Second-order bounds on the N1–C7 spin correlation in tetracyanoethylene

Tetracyanoethylene, C₆N₄, has the SMILES N#CC(C#N)=C(C#N)C#N, whose order numbers its heavy atoms. It is held planar, with these (y, z) in Å and their images under y → −y and z → −z: N1 (−2.06, −2.20), C2 (−1.43, −1.22), C3 (−0.69, 0). Ĥ is the Coulomb Hamiltonian of 10 π electrons (54 more are frozen) in 10 orbitals: π₁² π₂² π₃² π₄² π₅² of Hartree–Fock (RHF) in cc-pVDZ, and the 5 virtual π combinations closest to the STO-3G space. Its rounded integrals define a finite-basis problem, not the continuum one. Energies are in Eh, with totals counted from E(RHF) = −444.941 Eh. The Fock levels are π₁ −0.652 (25% each on C3 and C6), π₂ −0.568, π₃ −0.539, π₄ −0.530, π₅ −0.434 (21% each on C3 and C6), π₆ −0.003 (28% each on C3 and C6), π₇ 0.238, π₈ 0.250, π₉ 0.308 and π₁₀ 0.414 (18% each on C3 and C6). Percentages are uncertified weights of orbitals on atoms and, below, of vectors in excitations i → a of the RHF determinant (only the largest are listed).

ψ is the lowest of 4936 ¹Ag states (in D₂h), and A is the N1–C7 spin correlation, the scalar product of the π spins on the two atoms, averaged over its D₂h images. Operators are projected on these states. Atomic orbitals are the valence STO-3G functions, projected on the active orbitals and Löwdin-orthogonalized. Enclose ⟨A⟩ in ψ with a width quadratic in the error of the trial states φ: Ritz vectors in the Hartree–Fock determinant's Krylov spaces. A sharp floor under the second level may be used. Bounds are rounded outwards. Widths are taken from the printed bounds; other table entries, intermediate steps and diagnostics use unrounded values.

As exceptions, shares of the width and ratios quoted in the text come from the printed numbers. The bound s on the sine of φ's angle to ψ is rounded up.

On the ¹Ag states, verified factorizations give A₋ = −0.75 ≤ A ≤ A₊ = 0.25. The second ¹Ag level (31% π₂ → π₆), rounded down, is β = 0.172. A verified Cholesky factorization of Ĥ − β plus a rank-one term proves that only ψ lies below it (this step needs the whole matrix, and is not timed below). Let E and a be the means in φ, r = (Ĥ − E)φ, σ = ‖r‖ and f = (A − a)φ. By Temple and Eckart, the sine of φ's angle to ψ is at most s = σ/√(σ² + (β − E)²).

For x ⊥ φ, subtracting [Ĥ, |x⟩⟨φ| − |φ⟩⟨x|] from A leaves ⟨A⟩ unchanged since ψ is an eigenstate (the hypervirial theorem). In φ, the mean becomes a′ = a − 2⟨r, x⟩ and the spread ρ = ‖f − Kx‖, where K is Ĥ − E projected off φ. Splitting ψ along and across φ then puts ⟨A⟩ between a′ ∓ 2sρ + s²(A∓ − a′ ∓ 2σ‖x‖), and solving Kx ≈ f removes the term linear in s.

Krylov 8 has E = −0.1414 and σ = 0.006325, so s = 0.006325/√(0.006325² + 0.3134²) ≈ 0.0202. It has a = 0.004673, ‖f‖ = 0.1948 and ⟨r, f⟩ = −0.000111. On f, K has mean 0.60228 and root mean square 0.62185, so the best multiple is x = (0.60228/0.62185²) f = 1.56 f, with ρ = 0.1948×√(1 − (0.60228/0.62185)²) ≈ 0.0485. With x minimizing ρ among m vectors f, Kf, …:
m | ms | ρ | ‖x‖ | a′ | 2sρ | lower | upper
0 | – | 0.195 | 0 | 0.004673 | 0.00786 | −0.004 | 0.013
1 | 78 | 0.0485 | 0.303 | 0.005019 | 0.00196 | 0.0027 | 0.0071
2 | 160 | 0.0203 | 0.338 | 0.005164 | 0.000819 | 0.0040 | 0.0061
4 | 270 | 0.00661 | 0.352 | 0.005283 | 0.000267 | 0.00470 | 0.00566
8 | 410 | 0.00102 | 0.355 | 0.005343 | 4.12×10⁻⁵ | 0.00499 | 0.00549
16 | 620 | 1.21×10⁻⁵ | 0.355 | 0.005350 | 4.90×10⁻⁷ | 0.00504 | 0.00546

At m = 16 the bounds are 0.005350 − 4.90×10⁻⁷ − 0.000407×(0.755 + 0.0045) and 0.005350 + 4.90×10⁻⁷ + 0.000407×(0.245 + 0.0045). The two terms in ρ are then 0.23% of the width, against 92% at m = 0. The last x is 6.5% π₂ π₄ → π₇ π₉, 5.4% π₂ π₄ → π₆ π₈ and 5.2% π₃ π₅ → π₆ π₈, and its largest contributions to a′ − a are 9.8×10⁻⁵ (π₂ π₄ → π₆ π₈), 8.7×10⁻⁵ (π₂ → π₆) and 6.8×10⁻⁵ (π₂ π₅ → π₆ π₉).

Diagonalization gives 0.005350, from which these errors are counted. Each row uses the first m within 15% of its best width, and the last column divides its width by 0.00535, the distance from RHF's −3×10⁻⁶ to the uncertified true 0.00535 (A₋ or A₊ marks a bound no better than that):
φ | dimension | σ | s | error of a | of the last a′ | width at m = 0 | m used | lower | upper | relative width
RHF | 1 | 0.345 | 0.896 | −0.0054 | 0.0022 | 1.0 | 0 | A₋ | A₊ | 190
Krylov 2 | 2 | 0.162 | 0.487 | −0.0041 | −0.00026 | 0.60 | 4 | −0.21 | 0.10 | 58
Krylov 4 | 4 | 0.0441 | 0.141 | −0.0024 | −6.1×10⁻⁵ | 0.14 | 8 | −0.011 | 0.012 | 4.3
Krylov 6 | 6 | 0.0174 | 0.0557 | −0.0013 | −2.2×10⁻⁶ | 0.048 | 8 | 0.0028 | 0.0063 | 0.65
Krylov 8 | 8 | 0.00633 | 0.0202 | −0.00068 | −1.9×10⁻⁷ | 0.017 | 16 | 0.00504 | 0.00546 | 0.079
Krylov 12 | 12 | 0.00119 | 0.00381 | −5.6×10⁻⁵ | 1.3×10⁻⁸ | 0.0030 | 16 | 0.005339 | 0.005354 | 0.0028

For RHF the commutator gains less than 15%. From Krylov 2 to Krylov 12, s falls 130-fold, the plain width 200-fold and the corrected one 21000-fold. The RHF value, −0.0000033, is first excluded by Krylov 6, and Krylov 12 proves that correlation in this space raises ⟨A⟩ by 0.005342 to 0.005358. ⟨A⟩ is positive, as Krylov 6 is the first to prove; RHF has it wrong.